Uncertainty principles compared for a linear-plus-quadratic potential in two dimensions

(a) A particle in two dimensions has H = −∇² + V with V = r² − r/4 (ħ²/2m = 1). E₀ is its lowest energy. Find which inequalities for the kinetic energy T bound E₀, and how well.
(b) As in (a), with V = r² − r/2.
(c) As in (a), with V = r² − 2r.

Bounds are rounded outwards (lower ones down, upper ones up). Gaps and percentages come from the rounded numbers as printed.

(a) The ground state has no node, so work among radial states. Here ∇²ψ = ψ″ + ψ′/r, with weight r.

The radial field r^q has divergence (q + 1)r^(q − 1), so Cauchy–Schwarz gives 4T⟨r^(2q)⟩ ≥ (q + 1)²⟨r^(q − 1)⟩². The power means ⟨r^k⟩^(1/k) grow with k.

Hardy, q = −1. T ≥ 0, so H ≥ U = r² − r/4, and
  U + 1/64 = r² − r/4 + 1/64 = (r − 1/8)² ≥ 0
gives E₀ ≥ −1/64 > −0.01563.

Coulomb, q = 0. With s = 1/⟨1/r⟩, T ≥ 1/(4s²). But ⟨r⟩ ≥ s points the wrong way for −r/4, so the minimum of s² − s/4 + 1/(4s²), about 0.8191, is not shown to be a bound.

Heisenberg, q = 1. With s = √⟨r²⟩, T ≥ 1/s², while ⟨r²⟩ = s² and ⟨r⟩ ≤ s. So ⟨H⟩ ≥ F = s² − s/4 + 1/s², and
  s²(F − 26/15) = s⁴ − s³/4 − 26s²/15 + 1 = s(s − 1)²(s + 7/4) + (49/64)(s − 8/7)² + s²/960 ≥ 0
gives E₀ ≥ 26/15 > 1.73333.

Upper bound. The mean energy of any trial state is at least E₀. The state ψ = e^(−a²r²/2) has ⟨rⁿ⁺²⟩/⟨rⁿ⟩ = (n + 2)/(2a²) and ⟨r⟩ = √π/(2a), and kinetic energy a². So ⟨H⟩ = a² + 1/a² − √π/(8a), which has a minimum near a = 0.972, and a = 29/30 gives E₀ ≤ 841/900 + 900/841 − 15√π/116 < 1.77541.

So 1.73333 ≤ E₀ ≤ 1.77541, a gap of 2.4% of the zero-point energy (1.79). Numerically (uncertified) E₀ ≈ 1.775154. On the same scale the lower bounds −0.01563 and 1.73333 miss it by 100% and 2.3%, and the upper by 0.014%.

(b) Hardy, q = −1. T ≥ 0, so H ≥ U = r² − r/2, and
  U + 1/16 = r² − r/2 + 1/16 = (r − 1/4)² ≥ 0
gives E₀ ≥ −1/16 = −0.0625.

Coulomb, q = 0. With s = 1/⟨1/r⟩, T ≥ 1/(4s²). But ⟨r⟩ ≥ s points the wrong way for −r/2, so the minimum of s² − s/2 + 1/(4s²), about 0.6293, is not shown to be a bound.

Heisenberg, q = 1. With s = √⟨r²⟩, T ≥ 1/s², while ⟨r²⟩ = s² and ⟨r⟩ ≤ s. So ⟨H⟩ ≥ F = s² − s/2 + 1/s², and
  s²(F − 37/25) = s⁴ − s³/2 − 37s²/25 + 1 = (s² − s/4 − 7/8)² + (49/240)(s − 15/14)² + s²/300 ≥ 0
gives E₀ ≥ 37/25 = 1.48.

Upper bound. The state ψ = e^(−a²r²/2) has ⟨rⁿ⁺²⟩/⟨rⁿ⟩ = (n + 2)/(2a²) and ⟨r⟩ = √π/(2a), and kinetic energy a². So ⟨H⟩ = a² + 1/a² − √π/(4a), which has a minimum near a = 0.943, and a = 15/16 gives E₀ ≤ 225/256 + 256/225 − 4√π/15 < 1.5441.

So 1.4800 ≤ E₀ ≤ 1.5441, a gap of 4.0% of the zero-point energy (1.61). Numerically (uncertified) E₀ ≈ 1.54330. On the same scale the lower bounds −0.0625 and 1.4800 miss it by 100% and 3.9%, and the upper by 0.050%.

(c) Hardy, q = −1. T ≥ 0, so H ≥ U = r² − 2r, and
  U + 1 = r² − 2r + 1 = (r − 1)² ≥ 0
gives E₀ ≥ −1.

Coulomb, q = 0. With s = 1/⟨1/r⟩, T ≥ 1/(4s²). But ⟨r⟩ ≥ s points the wrong way for −2r, so the minimum of s² − 2s + 1/(4s²), about −0.7886, is not shown to be a bound.

Heisenberg, q = 1. With s = √⟨r²⟩, T ≥ 1/s², while ⟨r²⟩ = s² and ⟨r⟩ ≤ s. So ⟨H⟩ ≥ F = s² − 2s + 1/s², and
  s²(F + 1/3) = s⁴ − 2s³ + s²/3 + 1 = (s² − s − 1/2)² + (1/3)(s − 3/2)² ≥ 0
gives E₀ ≥ −1/3 > −0.334.

Upper bound. The state ψ = e^(−a²r²/2) has ⟨rⁿ⁺²⟩/⟨rⁿ⟩ = (n + 2)/(2a²) and ⟨r⟩ = √π/(2a), and kinetic energy a². So ⟨H⟩ = a² + 1/a² − √π/a, which has a minimum near a = 0.757, and a = 3/4 gives E₀ ≤ 9/16 + 16/9 − 4√π/3 = 337/144 − 4√π/3 < −0.022.

So −0.334 ≤ E₀ ≤ −0.022, a gap of 33% of the zero-point energy (0.956). Numerically (uncertified) E₀ ≈ −0.0438. On the same scale the lower bounds −1.000 and −0.334 miss it by 100% and 30%, and the upper by 2.3%.